Quantum Max Cut on a graph with 7 vertices and 19 edges

On 7 qubits, hᵢⱼ = (1 − SWAPᵢⱼ)/2 projects on a singlet. Bound the top eigenvalue λ of Σ hᵢⱼ over the 19 edges 1–2, 1–3, 1–4, 1–5, 1–7, 2–3, 2–5, 2–6, 2–7, 3–4, 3–5, 3–6, 3–7, 4–5, 4–6, 4–7, 5–6, 5–7, 6–7.

Bounds are rounded outwards (lower ones down, upper ones up). Percentages come from the printed bounds, and the share of λ that the matching achieves is rounded down.

Any state's score bounds λ from below. A maximum cut, {1,5,6,7} | {2,3,4}, misses 1–5, 1–7, 2–3, 3–4, 5–6, 5–7, 6–7, and scores 12/2 as a product state. Singlets on the matching 1–7, 2–6, 3–5 leave 1/4 on the other edges, and score 3 + 16/4 = 7.

From above, a star of d edges has Σh ≤ (d+1)/2, so the positive parts of 2⟨h⟩ − 1 form a fractional matching. Its dual, yᵢ + yⱼ ≥ 1 with y = 1/2 on every vertex, gives λ ≤ (19 + 3.5)/2 = 11.25.

Squares of Hermitian operators are nonnegative, and expand by h² = h and {hᵢⱼ, hᵢₖ} = (hᵢⱼ + hᵢₖ − hⱼₖ)/2. Images are under the 48 symmetries generated by (5 7), (2 4), (3 5) and (1 2)(4 6).
  (9 − 4(h₁₂ + h₁₃ + h₁₄ + h₁₅ + h₁₇))² = 81 − 24(h₁₂ + h₁₃ + h₁₄ + h₁₅ + h₁₇) − 8(h₂₃ + h₂₄ + h₂₅ + h₂₇ + h₃₄ + h₃₅ + h₃₇ + h₄₅ + h₄₇ + h₅₇), weight 1, 4 images
  (9 − 4(h₁₃ + h₂₃ + h₃₄ + h₃₅ + h₃₆ + h₃₇))² ≤ 81 − 16(h₁₃ + h₂₃ + h₃₄ + h₃₅ + h₃₆ + h₃₇) − 8(h₁₂ + h₁₄ + h₁₅ + h₁₇ + h₂₅ + h₂₆ + h₂₇ + h₄₅ + h₄₆ + h₄₇ + h₅₆ + h₅₇ + h₆₇) (non-edges dropped), weight 1, 3 images
The weighted sum is ≥ 0, with constant 4×81 + 3×81 = 567. Dropping non-edges, each coefficient of −h should reach 72:
  1–2, 1–4, 2–6, 4–6: 2×24 + 3×8 = 72
  12 edges like 1–3: 24 + 4×8 + 16 = 72
  3–5, 3–7, 5–7: 5×8 + 2×16 = 72
So λ ≤ 567/72 = 7.875.

Diagonalization certifies 7.49999 ≤ λ ≤ 7.50001. Measured from the lower end, the stars are 50% off and these squares 5.0%. At level k of a hierarchy, a semidefinite program finds the best sum of squares of degree-k polynomials in Paulis or swaps:
  Pauli level 1 (4 moments): λ ≤ 8.8751, 18% off
  swap level 1 (13 moments): λ ≤ 7.8751, 5.0% off
  Pauli level 2 (13 moments): λ ≤ 7.8751, 5.0% off
  swap level 2 (20 moments, 0.1 s): λ ≤ 7.50001, <0.001% off

Uncertified ⟨h⟩ at swap level 1 (in brackets, one of several top eigenstates, symmetrized), for one edge of each symmetry class: 0.56 (0.11) on 1–2, 0.38 (0.56) on 1–3, 0.37 (0.10) on 3–5. The relaxation puts 7.875 on the 21 pairs within {1…7}, where a total spin ≥ 1/2 allows (7 − 1)(7 + 3)/8 = 7.5. That constraint alone gives 7.50001, closing over 99% of the gap.

Total spin 7/2 scores 0. For each lower total spin S, the top eigenvalue, and its bound from swap level 1 with ⟨hS²⟩ = S(S+1)⟨h⟩ imposed:
  S = 5/2, irrep [6,1], dimension 7 − 1 = 6: 3.5; bound 3.501
  S = 3/2, irrep [5,2], dimension 21 − 7 = 14: 6; bound 6.001
  S = 1/2, irrep [4,3], dimension 35 − 21 = 14: 7.5; bound 7.501
Only S = 1/2 has a bound reaching λ.

By the printed squares alone, the matching achieves 7/7.875 ≥ 88.8% of λ.